³¹P in the s1/2–d3/2 shell model with a Gaussian force

³¹P is modelled as one proton and two neutrons outside an inert ²⁸Si core, in the finite basis of the orbits 1s1/2 and 0d3/2 at ε = 0 and 1.3 MeV. They interact only through the force v exp(−r₁₂²/(0.8 b)²), for oscillator orbitals of length b, with v = −48, −32, 16 and 80 MeV in triplet-even, singlet-even, triplet-odd and singlet-odd states. Bound the ground-state energy E, the lowest of 21 levels.

Bounds are rounded outwards (lower ones down, upper ones up). Gaps come from the printed numbers.

Diagonal elements of the interaction V, in MeV:
s1/2–s1/2, J = 0, 1: −1.65, −2.47
s1/2–d3/2, J = 1, 2: −2.08, −0.56 (T = 0) and 0.34, −0.35 (T = 1)
d3/2–d3/2, J = 0…3: −0.90, −0.33, −0.14, −1.68
Between J = 0 pairs in s1/2, d3/2, V ≈ [−1.65, −0.49; −0.49, −0.90].

Average over all determinants of protons (s1/2)¹, neutrons (s1/2)². Pair counts times means of the unrounded V, isospin 0 then 1, are 1.5·(−2.470) + 1.5·(−1.646) for s1/2–s1/2. With Σε = 0, this centroid gives E ≤ −6.17.

H is the sum over 3 pairs of V + (ε₁ + ε₂)/2, whose lowest eigenvalues, with their (J, T), are at least −2.510 (1, 0), −1.760 (0, 1), −1.698 (1, 0) and −0.378 (3, 0). So E ≥ 3·(−2.510) ≥ −7.53.

Minimizing ⟨H⟩ over two-body density matrices that obey necessary conditions gives a lower bound. Coupled to good angular momentum, the matrix has 15 entries, with ⟨T²⟩ ≥ 3/4. D, Q and G require ⟨O†O⟩ ≥ 0 for O = aa, a†a† and a†a, and T1 and T2 require ⟨O†O + OO†⟩ ≥ 0 for a†a†a† and a†a†a, in blocks labelled by the rank and isospin of O. Where a row's optimum clearly violates a block not yet imposed, one is named.
conditions | blocks, largest size | E ≥ | gap | violated eigenvalue | time
D | 6, 3 | −6.403 | 5.2% | G(2, 0): −0.013 | 10 ms
DQ | 12, 3 | −6.403 | 5.2% | G(2, 0): −0.013 | 20 ms
DG | 14, 4 | −6.327 | 2.3% | T2(5/2, 1/2): −0.0032 | 20 ms
DQG | 20, 4 | −6.327 | 2.3% | T2(5/2, 1/2): −0.0032 | 20 ms
+T1 | 27, 5 | −6.327 | 2.3% | T2(5/2, 1/2): −0.0032 | 30 ms
+T2 | 36, 17 | −6.309 | 1.6% | – | 70 ms
From above, Hartree–Fock (40 ms) gives −6.174 and diagonalization (21 states, 3 ms) gives −6.267. So −6.309 ≤ E ≤ −6.267 MeV, with the lower bound from the +T2 row, whose own certificate isn't printed. Gaps to that upper bound are shares of 2.60 MeV, the depth of V's lowest eigenvalue.

In the trial state, the DQG certificate's squares make up its gap of 0.060 MeV (D 67%, G 33%). Of its 8 G blocks, these matter most. Listed, from unrounded values, are the lowest eigenvalue at the DQ optimum, the MeV lost if the block is dropped, its squares' value in the trial state, and the main transitions in its leading square.
block | eigenvalue | loss | value | transitions
(1, 0) | −0.01 | 0.033 | 0.01 | 80% d3/2→d3/2, 20% d3/2→s1/2
(2, 0) | −0.01 | 0.017 | 0.01 | 97% d3/2→s1/2

The orbits' occupations (uncertified), and the number of pairs in the fullest J = 0 isotriplet, with I the total spin:
optimum | s1/2 | d3/2 | pairs | ⟨I²⟩
DQ | 2.90 | 0.10 | 1.50 | 0.4
DQG | 2.93 | 0.07 | 1.50 | 0.7
+T1 | 2.93 | 0.07 | 1.50 | 0.7
+T2 | 2.94 | 0.06 | 1.50 | 0.7
Hartree–Fock | 3.00 | 0 | 1.50 | 0.8
diagonalization | 2.97 | 0.03 | 1.49 | 0.8

The lowest level of each of these spins, with the same H, has these two lower bounds and upper bound:
I | DQG | +T2 | E ≤
1/2 | −6.32 | −6.30 | −6.26
3/2 | −5.23 | −5.08 | −3.19
5/2 | −3.24 | −3.00 | −2.02
7/2 | −0.34 | −0.01 | 0.00
Above the I = 1/2 level, I = 3/2 lies at 1.18 to 3.11, I = 5/2 lies at 3.26 to 4.28 and I = 7/2 lies at 6.25 to 6.30 MeV.